Rydberg blockade on a 9-site fragment of the face-centred cubic lattice, at detuning Δ = 0.5

Among 9 atoms, the blockaded pairs are 1–2, 1–5, 1–6, 2–5, 2–6, 3–4, 4–5, 4–8, 4–9, 5–6, 5–8, 5–9, 6–7, 8–9. No such pair may be doubly excited. In units of half the Rabi frequency, H = −Σ σˣᵢ − Δk on the allowed configurations, where k counts excited atoms and Δ = 0.5. Bound the lowest energy E₀.

Bounds, including those on Hψ/ψ, ⟨k⟩ and the cliques' levels, are rounded outwards (lower ones down, upper ones up). Widths come from the printed bounds.

Keeping the blockade only inside the cliques {1,2,5,6}, {3}, {4,8,9}, {7} enlarges the space, which can only lower the energy. Each clique is then a superatom whose drive grows as √size, with lowest level −(0.5 + √(0.25 + 4×4))/2 > −2.266, −(0.5 + √(0.25 + 4×3))/2 = −2 and −(0.5 + √(0.25 + 4×1))/2 > −1.281, so E₀ ≥ −2.266 − 2 − 2×1.281 = −6.828.

Off-diagonal elements are ≤ 0, so E₀ ≥ min Hψ/ψ for any ψ > 0 (Barta). The N(k) configurations with k excitations leave at most F(k) atoms free to be excited. Take ψ = 0.75ᵏ. Then Hψ/ψ (last column) is lowest for an excited set that leaves the most free:
k | N | such a set | its free atoms | F | −k/0.75 − 0.5k − 0.75F ≥
0 | 1 | {} | {1…9} | 9 | −6.75
1 | 9 | {3} | {1,2,5…9} | 7 | −7.09
2 | 22 | {3,7} | {1,2,5,8,9} | 5 | −7.42
3 | 17 | {1,3,7} | {8,9} | 2 | −7
4 | 4 | {1,3,7,8} | {} | 0 | −7.34
So this ψ gives E₀ ≥ −7.42. From above, ψ = 0.8ᵏ weights the rows by N×0.64ᵏ ≈ 1, 5.76, 9.01, 4.46, 0.671. The unrounded weights give ⟨k⟩ ≥ 1.906, so E₀ ≤ −(0.5 + 2/0.8)⟨k⟩ ≤ −5.71.

Now let ψ be any function of k. Barta gives E₀ ≥ −7.2 if every ratio r(k) = ψ(k+1)/ψ(k) has F(k)r(k) ≤ 7.2 − 0.5k − k/r(k−1). Rounding each down:
  r(0) = 7.2/9 → 0.8
  r(1) = (7.2 − 0.5 − 1/0.8)/7 → 0.778
  r(2) = (7.2 − 1 − 2/0.778)/5 → 0.725
  r(3) = (7.2 − 1.5 − 3/0.725)/2 → 0.781
and finally 7.2 − 2 − 4/0.781 ≈ 0.078 ≥ 0. This is a tridiagonal eigenproblem with squared off-diagonals (k+1)F(k) = 9, 14, 15, 8. Rayleigh's upper bound replaces F(k) by its mean (k+1)N(k+1)/N(k), giving 9, 2²×22/9 ≈ 9.78, 3²×17/22 ≈ 6.95, 4²×4/17 ≈ 3.76.

Or each excited atom brings its own factor:
atoms | neighbours | factor | true occupation ≈
3, 7 | 3: {4} | 1.13 | 0.56
1, 2, 8, 9 | 1: {2,5,6} | 0.77 | 0.25
4, 6 | 4: {3,5,8,9} | 0.37 | 0.03
5 | 5: {1,2,4,6,8,9} | 0.32 | 0.02
Of the 53 configurations, none is worse than the first of these three:
  {4,6} excited, none free: −1 − 2/0.37 ≥ −6.406
  none excited, all free: −4×0.77 − 2×1.13 − 2×0.37 − 0.32 ≥ −6.400
  {3,5,7} excited, none free: −1.5 − 2/1.13 − 1/0.32 ≥ −6.395
So E₀ ≥ −6.406, against −7.42 with one factor.

Barta's and Rayleigh's bounds, each optimized separately, with parameters counted after symmetry and widths relative to the 4.1357 that driving provably gains below −2:
  ψ(k), from the two tridiagonal eigenvalues (4 parameters): [−7.1901, −5.7667], 34%
  a factor per excited atom (4 parameters): [−6.3842, −6.1312], 6.1%
  × a function of k (7 parameters): [−6.2463, −6.1335], 2.7%
  × a factor per free atom (9 parameters): [−6.1457, −6.1357], 0.24%
  × second-neighbour pair factors (12 parameters): [−6.1388, −6.1357], 0.075%
  eigenvector (all 53 configurations): [−6.1358, −6.1357]

Elsewhere ψ(k) gives [−2.03, −1.86] at Δ = −4, [−6.13, −4.89] at Δ = 0, [−11.21, −9.75] at Δ = 2 and [−80.40, −80.18] at Δ = 20. For large Δ the ends approach −4Δ − 8/Δ and −4Δ − 3.76/Δ.